Sturmian bounds for He₂H₇¹⁰⁺ as a centred hexagonal bipyramid

Nucleus 1 (charge 1) is at (0,0,0); nuclei 2–7 (charge 1) are at height z = 0, 1.5 from the z axis, at azimuths 0°, 60°, …, 300°; nucleus 8 (charge 2) is at (0,0,0.9); nucleus 9 (charge 2) is at (0,0,−0.9). They are held fixed. An electron in ℝ³, at distances r₁, …, r₉ from them, has H = −½Δ − 1/r₁ − … − 1/r₇ − 2/r₈ − 2/r₉ in atomic units. We enclose its ground energy E.

Bounds are rounded outwards (lower ones down, upper ones up), and the ratios Mv/v up for E's lower bound and down for its upper one. Gaps and percentages of −E come from the printed bounds.

The point group D₆h makes the sites within {2–7} and {8,9} equivalent. The table gives the distances Rᵢⱼ, the potential of the other charges Zⱼ, and ⟨H⟩ (rounded up) in each nucleus's own 1s orbital. Distances, overlaps and matrices are shown rounded, but used unrounded.
site | to 1 | to 2–7 | to 8,9 | Σ Zⱼ/Rᵢⱼ | 1s energy
1 | – | 1.5 (×6) | 0.9 (×2) | 8.44 | −7.05
2 | 1.5 | 1.5 (×2), 2.60 (×2), 3 | 1.75 (×2) | 5.39 | −5.43
8 | 0.9 | 1.75 (×6) | 1.8 | 5.65 | −7.54
Site 8 gives E ≤ −7.54, and merging all 11 units of charge gives E ≥ −60.5.

In the inner product of −½Δ + k²/2, k/rᵢ = Σₙ Pᵢₙ/n, where Pᵢₙ projects on the n² Sturmians of shell n about site i (hydrogen orbitals, all with exponent k). So H ≥ −k²/2 exactly when K = Σ ZᵢPᵢₙ/n is at most k (Birman–Schwinger). Past shell N, replacing 1/n by 1/(N+1) raises K and gives a lower bound on E, while replacing it by 0 gives an upper bound. As Σₙ Pᵢₙ = 1, either leaves a finite matrix.

For N = 1, K ≤ 5.5 + ½Σ ZᵢPᵢ₁, and that sum's nonzero eigenvalues are those of Mᵢⱼ = S(Rᵢⱼ)Zⱼ, with the overlap S(R) = (1+kR)e^(−kR). For a positive v, the top one lies between the least and greatest (Mv)ᵢ/vᵢ (Collatz–Wielandt). At k = 6.6, S(0.9) = 0.018, S(1.5) = 0.00055 and the rest are under 0.0005. Here are M, with its columns summed over equivalent sites, and a v:
M | 1 | 2–7 | 8,9 | v | Mv/v
1 | 1 | 0.003 | 0.073 | 1 | 1.077
2 | 0.001 | 1.001 | <0.001 | 1 | 1.003
8 | 0.018 | 0.001 | 2.000 | 1 | 2.020
So K ≤ 5.5 + 2.020/2 ≤ 6.6, and E ≥ −21.78.
For the upper bound, K ≥ Σ ZᵢPᵢ₁. At k = 2.5, S(0.9) = 0.343, S(1.5) = 0.112, S(1.75) = 0.068, S(1.8) = 0.061, S(2.60) = 0.011 and S(3) = 0.0047. Here are M, with its columns summed over equivalent sites, and a v:
M | 1 | 2–7 | 8,9 | v | Mv/v
1 | 1 | 0.670 | 1.370 | 4 | 2.537
2 | 0.112 | 1.251 | 0.271 | 1 | 2.781
8 | 0.343 | 0.407 | 2.122 | 4 | 2.566
So K reaches 2.537 ≥ 2.5, and E ≤ −3.125.

More shells, with k tuned, give these bounds in interval arithmetic. Only functions invariant under D₆h are needed, as the ground state is positive.
N | functions | tail 11/(N+1) | lower | upper | gap/(−E) | time
1 | 3 | 11/2 | −21.2 | −3.2 | 212% | 20 ms
2 | 8 | 11/3 | −12.7 | −4.7 | 94% | 20 ms
3 | 17 | 11/4 | −9.62 | −6.40 | 38% | 10 ms
4 | 29 | 11/5 | −8.78 | −7.59 | 14% | 20 ms
6 | 67 | 11/7 | −8.56 | −8.40 | 1.9% | 20 ms
8 | 131 | 11/9 | −8.522 | −8.458 | 0.75% | 30 ms
12 | 356 | 11/13 | −8.504 | −8.483 | 0.25% | 0.2 s
16 | 753 | 11/17 | −8.4997 | −8.4904 | 0.11% | 0.6 s
20 | 1367 | 11/21 | −8.4981 | −8.4931 | 0.059% | 2.1 s
From N = 12 to 20 the gap falls like N^−2.8. The upper bound passes site 8's −7.54 by N = 4. An uncertified Ritz calculation in 405 Gaussians gives −8.4961.

A cut only misprices the weight beyond it. Here, uncertified, are the N = 20 trial state's weights ⟨Pᵢₙ⟩ in percent, the Gaussians' ⟨1/rᵢ⟩ = −∂E/∂Zᵢ, and the same derivative of the N = 2 lower bound.
site | n=1 | 2 | 3 | 4 | 5 | 6 | n>6 | ⟨1/rᵢ⟩ | at N=2
1 | 38.0 | 40.1 | 17.5 | 1.3 | 1.9 | 0.2 | 1.0 | 1.63 | 1.78
2 | 0.7 | 4.9 | 18.8 | 35.5 | 27.8 | 6.9 | 5.4 | 0.643 | 1.63
8 | 21.3 | 24.8 | 26.2 | 17.3 | 5.9 | 1.6 | 2.9 | 1.22 | 3.24
So ⟨−½Δ⟩ ≈ −8.496 + 1.63 + 6×0.643 + 4×1.22 ≈ 1.9. Cutting only some sites from 16 shells to 2 drops the lower bound from −8.500 to −10.68 for {2–7} (26% of −E), −8.895 for {8,9} (4.7%) and −8.519 for {1} (0.22%).

Multiplying every length by t, at N = 16, with the nuclear repulsion U ≥ 31.69/t:
t | E | gap/(−E) | E + U at least
0.25 | [−23.1650, −23.1620] | 0.013% | 103
0.5 | [−14.3901, −14.3858] | 0.030% | 48.9
0.75 | [−10.6154, −10.6091] | 0.059% | 31.6
1 | [−8.4997, −8.4904] | 0.11% | 23.1
1.25 | [−7.146, −7.131] | 0.21% | 18.2
1.5 | [−6.209, −6.187] | 0.36% | 14.9
2 | [−5.029, −4.979] | 1.0% | 10.8
E rises with t (Lieb–Simon), so each row's lower bound holds out to the next, starting from −60.5 at t = 0. That keeps E + U above He⁺'s −2 for all t ≤ 2.